Counting the bound states of the well r³/(1 + r)¹⁰

In the continuum in three dimensions, H = −∇² + V(r) (ħ = 1, mass ½), with V(r) = −60000r³/(1 + r)¹⁰. For E = 0, −40 and −80, limit the number N(ℓ) of levels below E with angular momentum ℓ, and the total Σ(2ℓ + 1)N(ℓ).

Limits and their constants are rounded outwards to the digits shown (lower ones down, upper ones up), before being turned into whole counts. The tables' limits and the percentages come from the printed numbers.

In t = ln r, N(ℓ) counts the levels of −d²/dt² − q below −λ², where λ = ℓ + ½ and q = r²(E − V). At E = 0, q = 60000r⁵/(1 + r)¹⁰, which peaks at r ≈ 1.0. As q ≤ 58.6 ≤ 8.5², only ℓ ≤ 7 can count (Hardy). Each nodal interval needs its own share of ∫q₊^p dt, where q₊ = max(q, 0) (Bargmann for p = 1, otherwise Glaser–Martin–Grosse–Thirring):
∫q₊ dt = 2000/21 ≈ 95.238, times 1/2, gives N ≤ 47.62/λ
∫q₊² dt = 180000000/46189 ≈ 3897.0, times 3/16, gives N ≤ 730.7/λ³
∫q₊⁴ dt ≈ 9401800, times 945/8192, gives N ≤ 1085000/λ⁷
Solvable wells in t, with y ∝ r^b, give both limits. Pöschl and Teller's c + Ay/(1 + y)² has ⌈(√(A + b²/4) − 2√(λ² − c))/b − ½⌉ levels. A negative count means none. Interval arithmetic proves:
(a) Aimed at ℓ = 5, y = r² allows q ≥ −14.43 + 292y/(1 + y)², so N ≥ ⌈8.058 − √(λ² + 14.43)⌉.
(b) Aimed at ℓ = 0, y = r^(5/2) allows q ≥ −0.94 + 232y/(1 + y)², so N ≥ ⌈5.613 − 4√(λ² + 0.94)/5⌉.
(c) Aimed at ℓ = 0, y = r^(5/2) allows q ≤ 256y/(1 + y)², so N ≤ ⌈5.920 − 4λ/5⌉.
The table has the three integral limits that depend on λ, which are to be rounded down, and the lettered ones, which are to be rounded up. Then come the range that all the limits prove, and the true N from a validated node count.
ℓ | p=1 | p=2 | p=4 | (a) | (b) | (c) | proved | N
0 | 95.3 | 5850 | 139000000 | 4.22 | 4.74 | 5.52 | 5–6 | 6
1 | 31.8 | 217 | 63600 | 3.97 | 4.18 | 4.72 | 5 | 5
2 | 19.1 | 46.8 | 1780 | 3.51 | 3.46 | 3.92 | 4 | 4
3 | 13.7 | 17.1 | 169 | 2.89 | 2.70 | 3.12 | 3–4 | 3
4 | 10.6 | 8.02 | 29.1 | 2.16 | 1.93 | 2.32 | 3 | 3
5 | 8.66 | 4.40 | 7.13 | 1.37 | 1.14 | 1.52 | 2 | 2
6 | 7.33 | 2.67 | 2.22 | 0.52 | 0.35 | 0.72 | 1 | 1
7 | 6.35 | 1.74 | 0.82 | −0.35 | −0.44 | −0.08 | 0 | 0
The total, 124, is bracketed by 5 + 15 + 20 + 21 + 27 + 22 + 13 = 123 and 6 + 15 + 20 + 28 + 27 + 22 + 13 = 131. For ℓ ≤ 7, Bargmann alone allows 733, and all the integrals 516. Numerically, as λ rises from ½, N drops at λ ≈ 0.579, 2.129, 3.492, 4.757, 5.956 and 7.109. These have Σλ ≈ 24.022 and Σλ³ ≈ 730.63, which are 50% and 99.99% of their Lieb–Thirring limits, 47.62 and 730.7.

At E = −40, q = 60000r⁵/(1 + r)¹⁰ − 40r², which peaks at r ≈ 0.72 and vanishes at 0.132 and 1.19. As q ≤ 30.5 ≤ 6.5², only ℓ ≤ 5 can count. The integrals are about 29.539, 659.81 and 442680, so N ≤ 14.77/λ, 123.8/λ³ and 51070/λ⁷.
Morse's c + A(2y − y²) has ⌈(√A − √(λ² − c))/|b| − ½⌉ levels.
(a) Aimed at ℓ = 4, y = r/0.72 allows q ≥ −52.77 + 83(2y − y²), so N ≥ ⌈8.610 − √(λ² + 52.77)⌉.
(b) Aimed at ℓ = 0, y = (r/0.76)^(3/2) allows q ≥ −9.11 + 37(2y − y²), so N ≥ ⌈3.555 − 2√(λ² + 9.11)/3⌉.
(c) Aimed at ℓ = 4, y = (r/0.69)⁴ allows q ≤ 5.02 + 108y/(1 + y)², so N ≤ ⌈2.146 − √(λ² − 5.02)/2⌉ for λ² > 5.02.
(d) Aimed at ℓ = 0, y = (r/0.63)⁴ allows q ≤ 0.06 + 164y/(1 + y)², so N ≤ ⌈2.741 − √(λ² − 0.06)/2⌉.
ℓ | p=1 | p=2 | p=4 | (a) | (b) | (c) | (d) | proved | N
0 | 29.6 | 991 | 6540000 | 1.32 | 1.51 | none | 2.53 | 2–3 | 2
1 | 9.85 | 36.7 | 2990 | 1.19 | 1.30 | none | 2.01 | 2–3 | 2
2 | 5.91 | 7.93 | 83.7 | 0.92 | 0.94 | 1.60 | 1.50 | 1–2 | 2
3 | 4.22 | 2.89 | 7.94 | 0.54 | 0.47 | 0.81 | 0.996 | 1 | 1
4 | 3.29 | 1.36 | 1.37 | 0.06 | −0.06 | 0.20 | 0.50 | 1 | 1
5 | 2.69 | 0.75 | 0.34 | −0.51 | −0.63 | −0.36 | −0.006 | 0 | 0
The total, 34, is bracketed by 2 + 6 + 5 + 7 + 9 = 29 and 3 + 9 + 10 + 7 + 9 = 38.

At E = −80, q = 60000r⁵/(1 + r)¹⁰ − 80r², which peaks at r ≈ 0.58 and vanishes at 0.205 and 0.840. As q ≤ 13.71 ≤ 4.5², only ℓ ≤ 3 can count. The integrals are about 10.056, 102.565 and 13963, so N ≤ 5.028/λ, 19.24/λ³ and 1611/λ⁷.
(a) Aimed at ℓ = 0, y = (r/0.6)² allows q ≥ −4.14 + 17(2y − y²), so N ≥ ⌈1.561 − √(λ² + 4.14)/2⌉.
(b) Aimed at ℓ = 2, y = (r/0.56)⁴ allows q ≤ 56y/(1 + y)², so N ≤ ⌈1.437 − λ/2⌉.
(c) Aimed at ℓ = 0, y = (r/0.51)⁶ allows q ≤ 100y/(1 + y)², so N ≤ ⌈1.241 − λ/3⌉.
ℓ | p=1 | p=2 | p=4 | (a) | (b) | (c) | proved | N
0 | 10.1 | 154 | 207000 | 0.51 | 1.19 | 1.08 | 1–2 | 1
1 | 3.36 | 5.71 | 94.3 | 0.29 | 0.69 | 0.75 | 1 | 1
2 | 2.02 | 1.24 | 2.64 | −0.06 | 0.19 | 0.41 | 0–1 | 1
3 | 1.44 | 0.45 | 0.26 | −0.47 | −0.31 | 0.08 | 0 | 0
The total, 9, is bracketed by 1 + 3 = 4 and 2 + 3 + 5 = 10.